Searching for the best lower bound from a fixed number of operators: 5 electrons in 4 orbitals of the chloromethyl radical with its C–H4 bond stretched to 1.80 Å

The chloromethyl radical (CH₂Cl, SMILES [CH2]Cl), with its C–H4 bond stretched from 1.07 to 1.80 Å. We keep 5 electrons in 4 localized ROHF/cc-pVDZ orbitals of the doublet, and freeze the other 20. Filled in the mean field: 1 = σ(C–H4), 2 = p(Cl). Half filled: 3 = p(C). Empty: 4 = σ*(C–H4).

Let a_p and b_p remove an up and a down electron from orbital p, and E_pq = a_p†a_q + b_p†b_q. Then H = Σ h_pq E_pq + ½ Σ (pq|rs) (E_pq E_rs − δ_qr E_ps) is defined by these rounded integrals, with h_pq = h_qp and (pq|rs) = (qp|rs) = (rs|pq). Any others are set to zero. That can drop small repulsion integrals, apart from their mean field, which we add to h. With that and the rounding, this H is only a model of the active space. Energies are in millihartree.
h11 = −1827, h22 = −1760, h33 = −1715, h44 = −1541, h14 = −228, h23 = −102
(11|11) = 509, (11|22) = 229, (11|33) = 385, (11|44) = 500, (22|22) = 505, (22|33) = 313, (22|44) = 238, (33|33) = 531, (33|44) = 395, (44|44) = 528
(12|12) = 2, (13|13) = 28, (14|14) = 161, (23|23) = 40, (24|24) = 2, (34|34) = 22
(11|14) = 12, (11|23) = 47, (22|14) = 50, (22|23) = −52, (33|14) = 127, (33|23) = 67, (44|23) = 47
(12|13) = 6, (12|34) = 5, (13|24) = 4, (13|34) = 23, (14|23) = 22, (24|34) = 4

E₀ is the lowest energy of this finite-basis H for 5 electrons with total spin 1/2. ⟨H⟩ is linear in the moments γ_pq = ⟨E_pq⟩ and Γ(pq|rs) = ⟨E_pq E_rs⟩ − δ_qr γ_ps, the spin-free one- and two-electron reduced density matrices (RDMs). As H is real, we can take the state to be real, with γ_pq = γ_qp and Γ(pq|rs) = Γ(rs|pq) = Γ(qp|sr). Minimizing ⟨H⟩ over all values of the moments that meet a chosen set of necessary conditions is a semidefinite program, and gives a lower bound (the variational 2-RDM method, or bootstrap).

Our operators are the excitations E_pq, the triplet excitations M_pq = √6 b_p†a_q, the singlet pairs S_pq = b_q a_p + b_p a_q, the triplet pairs T_pq = √6 a_q a_p, the hole pairs S† and T†, and c_p = √2 a_p and c†. The square roots only clear fractions. Averaging a state over all directions of its spin leaves γ and Γ unchanged, so we always do so, for trial states too. Then γ and Γ determine the averages of our operators' products. Normal ordering gives
⟨E_pq†E_rs⟩ = δ_pr γ_qs + Γ(qp|rs)

The N-representability conditions that we impose are:
- Sum rules, two for the number of electrons and one for the total spin: Σ γ_pp = 5, Σ_r Γ(pq|rr) = 4γ_pq and Σ Γ(pq|qp) = −4.
- Box bounds: 0 ≤ γ_pp ≤ 2, 0 ≤ Γ(pp|qq) ≤ 4, and any other γ is within ±1 and Γ within ±2.
- ⟨A†A⟩ ≥ 0 for each single operator A above.
- The square O†O has ⟨O†O⟩ ≥ 0 for every real combination O of the operators in a chosen basis, so that their moment matrix ⟨A†B⟩ is positive semidefinite. It has a block for each type of operator, and the constant 1 counts as type E. Complete blocks give the P (S, T), Q (S†, T†) and G (E, M) conditions.

This H is small enough to diagonalize, so we do that first. To make a trial state, we take the main kets of the exact lowest state, and optimize and round their amplitudes. This trial state, which we don't normalize, gives an upper bound. In its kets, pq creates the singlet pair a_p†b_q† + a_q†b_p†, pp creates a_p†b_p†, and a lone p creates a_p†.
ψ = 50|11 22 3⟩ − 12|22 44 3⟩ + 6|22 34 1⟩ + 3|14 22 3⟩ + |14 33 2⟩
Its energy is U ≈ −5677.802, and its correlation energy, counted from its first ket, is 43. The orbitals hold 1.87, 2.00, 1.00 and 0.13 electrons. By the gap we mean U minus the lower bound, and by a gain or loss a rise or fall of the lower bound. We also solve with complete blocks beforehand, and use that bound and E₀ to judge our progress and decide when to stop.

We start with the operators that come nearest to annihilating ψ, those whose ⟨A†A⟩ in ψ is under 0.3 times its average over all states with this number and spin:
Block E: E12, E13, E14, E21, E23, E24, E34, E44
Block M: all but M31, M32, M33, M41, M42 and M43
Block S: S14, S24, S33, S34, S44
Block S†: all but S11†, S34† and S44†
Block T: T14, T24, T34
Block T†: all but T13† and T34†
Block c: c4
Block c†: c1†, c2†
The bound is then −6261.

We may add 8 operators, and want the smallest gap. We first choose them greedily. At each step we look for single operators or small groups that would rule out the current minimizer, and shortlist them, mainly by cheap estimates that use ψ. We try each candidate by solving again, and keep the one that raises the bound most per operator. Those that we show or work through are picked afterwards: the winner, and a sample that favours large gains and violations. Choices are made before rounding, and ties or very near ties are broken arbitrarily. Gains, losses and computed bounds follow from the rounded gaps, so a very small gain or loss shows as zero. Moments, matrix entries, weights and other diagnostics are each rounded from unrounded values, so they can disagree in the last digits, or show as zero when small. Numbers are computed in floating point unless they are called proved. Proved bounds are rounded outwards, and the windows between them come from the printed numbers, as do percentages. By the minimizer we mean the optimal moments, taken near their analytic centre if they aren't unique.

In tables, O combines the new operators, and perhaps some already in the basis, so that its square has a negative average at the minimizer.

Step 1. The gap is 583. We try 34 candidates, and show 7.
The off-diagonal moments that lower the minimizer's energy most, relative to ψ, are Γ(14|33) = −2 (0.00 in ψ; coefficient 254 in ⟨H⟩, counting every term with this moment), Γ(14|14) = −2 (−0.44 in ψ; coefficient 161 in ⟨H⟩) and Γ(14|22) = −1.98 (0.00 in ψ; coefficient 100 in ⟨H⟩).
add | O | ⟨O†O⟩ | in ψ | gain
E33, E41 | E14 + E41 + 0.9 E33 | −10 | 1.9 | 373
E41 | E23 + 0.9 E41 | −3.3 | 1.4 | 333
M32 | M14 − 0.9 M32 | −6.1 | 2.8 | 26
M42 | M42 − 0.9 M24 − 0.8 M13 | −17 | 5.6 | 79
S11 | S33 + 0.9 S11 | −6.7 | 3.0 | 286
S11† | S11† + 0.9 S33† | −6.7 | 0.21 | 64
S34† | S12† + 0.8 S34† | −5.5 | 0.58 | 115
We keep E41, which moves an electron from σ(C–H4) to σ*(C–H4).

The dual solution is a certificate: it writes ⟨H⟩ as the bound plus nonnegative terms, such as weighted squares. A term's slack is its value in ψ, so the slacks add up to the gap and show where the bound, or ψ, falls short. In a tight certificate, an operator's square can therefore have a large weight only if the operator nearly annihilates ψ. A certificate's split into squares isn't unique, so squares that we quote in different places can come from different splits.

Step 2. The gap is 249.6. We try 32 candidates, and show 9.
(a) The minimizer has Γ(13|13) = −2 (0.00 in ψ; coefficient 28 in ⟨H⟩), Γ(13|34) = −2 (−0.21 in ψ; coefficient 46 in ⟨H⟩), γ14 = −0.62 (0.00 in ψ; coefficient −456 in ⟨H⟩), γ11 = 1.51, γ33 = 1.00, γ44 = 0.64, Γ(13|31) = −0.98, Γ(13|43) = 0.00 and Γ(34|43) = 0.55. For O = E31 + 0.7 E13 + 0.7 E34,
⟨O†O⟩ = [γ11 + Γ(13|31)] + 0.49[γ33 + Γ(13|31)] + 0.49[γ44 + Γ(34|43)] + 1.4Γ(13|13) + 1.4[γ14 + Γ(13|34)] + 0.98Γ(13|43) = 0.53 + 0.01 + 0.58 − 2.80 − 3.67 + 0.00 = −5.35, against 0.75 in ψ.
Adding E31 would constrain Γ(13|34), Γ(13|13) and Γ(13|24), whose box-bound terms have slack 82 + 56 + 16 = 154. It gains 138.9.
(b) The minimizer has γ23 = −1 (0.00 in ψ; coefficient −204 in ⟨H⟩) and Γ(23|32) = −0.85. For O = E23 + 0.7,
⟨O†O⟩ = [γ33 + Γ(23|32)] + 0.49 + 1.4γ23 = 0.15 + 0.49 − 1.40 = −0.76, against 0.49 in ψ.
Adding the constant would constrain γ23, whose box-bound term has slack 2. It gains 21.0.
(c) For O = E13 + 0.7 E43,
⟨O†O⟩ = [γ33 + Γ(13|31)] + 0.49[γ33 + Γ(34|43)] + 1.4Γ(13|34) = 0.02 + 0.76 − 2.80 = −2.02, against 0.26 in ψ.
Adding E43 would constrain Γ(13|34) and Γ(24|34), whose box-bound terms have slack 82 + 16 = 98. It gains 74.9.
Gains from other candidates: M42 → 32.1; M43 → 91.4; S12 → 10.7; S13 → 97.7; S34† → 107.6; T12 and T13 → 5.4.
We keep E31, which moves an electron from σ(C–H4) to p(C). The new certificate has E31 in the square of E31 + 0.99 E34 + 0.6 E13 + 0.17 E24 + …, with weight 23, and its cross terms with E31 supply all of the coefficient 46 of Γ(13|34) in ⟨H⟩.

Steps 3 to 7, showing only what we keep:
step | gap | add | O | ⟨O†O⟩ | in ψ | gain
3 | 110.7 | M43 | M24 − 0.9 M43 | −9.3 | 2.3 | 40.5
4 | 70.2 | S11 | S14 − 0.5 S11 | −0.88 | 0.93 | 24.9
5 | 45.3 | S11† | S14† − 0.8 S11† | −0.36 | 0.14 | 10.2
6 | 35.1 | S44† | S22† + 0.7 S44† | −3.9 | 1.8 | 21.6
7 | 13.47 | S34† | S13† + 0.4 S34† | −0.16 | 0.071 | 7.79

With 7 operators added, the bound is −5683.48 and the gap is 5.68. The search takes one more step, which we undo because it gains little per operator. From now on we allow only 7 operators, instead of 8.

Later choices can make earlier ones redundant, so we next try swaps. We take out each of the added operators in turn, try up to 20 likely others in its place, and list the best of them. For up to seven rounds we make the best swap, unless it gains very little. After the first round, a table may show only the best swap and a random sample of the others.

Swap 1. The gap is 5.68.
Slack in each block or other part of the certificate, leaving out any that rounds to zero: single operators 0.8, E 1.4, M 0.5, S 0.1, S† 2.1, T† 0.8.
Terms with most slack, taking at most one from each block: the square of S13† − 0.8 S24† + 0.54 S12† + 0.28 S34† with weight 47 has 1.6; the square of E34 + 0.95 E21 − 0.32 E24 + 0.25 E31 + … with weight 40 has 1.3.
take out | gap without it | put in | gap then
E31 | 10.91 | S13 | 7.19
E41 | 7.07 | T34† | 6.49
M43 | 5.72 | E43 | 5.66
S11 | 15.17 | M41 | 11.78
S11† | 36.5 | M41 | 22.55
S34† | 13.47 | E43 | 8.84
S44† | 29.31 | E33 | 21.99
Without M43, the minimizer has Γ(13|31) = −0.938 (−0.917 in ψ; coefficient 28 in ⟨H⟩) and Γ(13|34) = −0.240 (−0.207 in ψ; coefficient 46 in ⟨H⟩). For A = E24, B = E13 and C = E43,
⟨A†A⟩ = γ44 + Γ(24|42) = 0.0006
⟨A†B⟩ = Γ(13|42) = −0.0002, ⟨B†B⟩ = γ33 + Γ(13|31) = 0.062
⟨A†C⟩ = Γ(24|34) = −0.018, ⟨B†C⟩ = Γ(13|34) = −0.240, ⟨C†C⟩ = γ33 + Γ(34|43) = 0.94
So O = A + 0.9B + 0.26C has ⟨O†O⟩ = −0.0077, against 0.036 in ψ.
We swap M43 for E43.

Swap 2. The gap is 5.66.
take out | gap without it | put in | gap then
E31 | 10.89 | S13 | 7.13
E41 | 7.07 | T34† | 6.50
E43 | 5.72 | S23 | 5.67
S11 | 15.16 | M41 | 11.77
S11† | 48.5 | M41 | 26.91
S34† | 8.84 | M31 | 6.58
S44† | 35.4 | E33 | 21.15
These swaps would gain very little, if anything, so we stop.

A greedy search favours the blocks that it has already opened. So for each block that lacks more than 4 operators at the start, we also try filling it first, and using the others only once it stops gaining. In both stages we undo any last steps that gain little per operator. These are the operators picked, with the gap after each:
Block E first: E41 → 249.6; E31 → 110.7; E43 → 90.5; E33 → 53.7; E11 → 30.0; E42 → 26.06; E32 → 25.27.
Block M first: M41 → 332; M31 → 117.4; M43 → 62.7; M42 → 58.3; M33 → 56.4; S11† → 26.55; S44† → 15.39.
Block S first: S11 → 297.3; S13 → 188.7; S12 → 157.8; S23 → 139.0; S22 → 135.0; E41 → 48.8; S11† → 26.03.
We also try a beam search, with a tighter shortlist. It extends each basis by only its most promising candidates, and keeps the best four such bases of each size, counting those with equal gaps as one. It picks these, with the gap after each: M41 → 332; M31 → 117.4; S44† → 68.0; S11† → 47.1; M33 → 15.41; E41 → 10.14; S11 → 5.80.

We can also work downwards, by completing blocks and then repeatedly dropping the new operators that the certificate needs least, until few enough are left:
blocks completed | new operators | gap with them all | left after pruning | gap
all | 33 | 2.209 | 1, E11, E31, E32, E41, M33, M41 | 27.29
We also try completing block E, but even that doesn't beat the greedy choice, so we don't prune it.

The best choice that we kept is E31, E41, E43, S11, S11†, S34† and S44†, with a gap of 5.66 against the greedy 5.68. It has 6 operators in common with the greedy choice.

Completing every block, which gives all of P, Q and G, would leave a gap of 2.209. Adding the T1 and T2 conditions as well, ⟨O†O + OO†⟩ ≥ 0 for every cubic O, would leave 0.128.

The sum-of-squares certificate for the conditions that we chose, rounded to rational numbers and verified in exact arithmetic, proves E₀ ≥ −5683.47. These are some of its main squares:
weight | operator | slack
116 | S14† − 0.36 S11† + 0.19 S33† + 0.11 S23† + … | 0.3
90 | E23 + 0.63 E14 + 0.17 E41 + 0.03 E44 | 0.1
64 | S11† + 0.29 S23† + 0.26 S44† + 0.23 S33† | 0.1
56 | S44 − 0.82 S14 + 0.25 S11 + 0.09 S33 | 0.1
52 | E21 + 0.74 E34 − 0.41 E13 + 0.19 E31 + … | 1.3
45 | S24† − 0.83 S13† − 0.57 S12† − 0.24 S34† | 1.0
Since S14† puts an electron into the nearly full σ(C–H4), it nearly annihilates ψ, and its square averages to only 0.0015 there.
To see why E14 and E41 go together, note that E14|22 44 3⟩ = E41|11 22 3⟩. These kets have amplitudes −12 and 50 in ψ, so they cancel in E14 + 0.24 E41. Its square averages to 0.0016 in ψ, against 0.11 for E14 alone.
Note that S11†|22 44 3⟩ = S44†|11 22 3⟩. These kets have amplitudes −12 and 50 in ψ, so they cancel in S11† + 0.24 S44†. Its square averages to 0 in ψ, against 0.21 for S11† alone.

With the trial state, we have proved −5683.47 ≤ E₀ ≤ −5677.80, a window of 5.67, or 13% of ψ's correlation energy. Our earlier diagonalization gave E₀ ≈ −5677.93, so the lower bound is off by 5.54 and the upper by 0.13.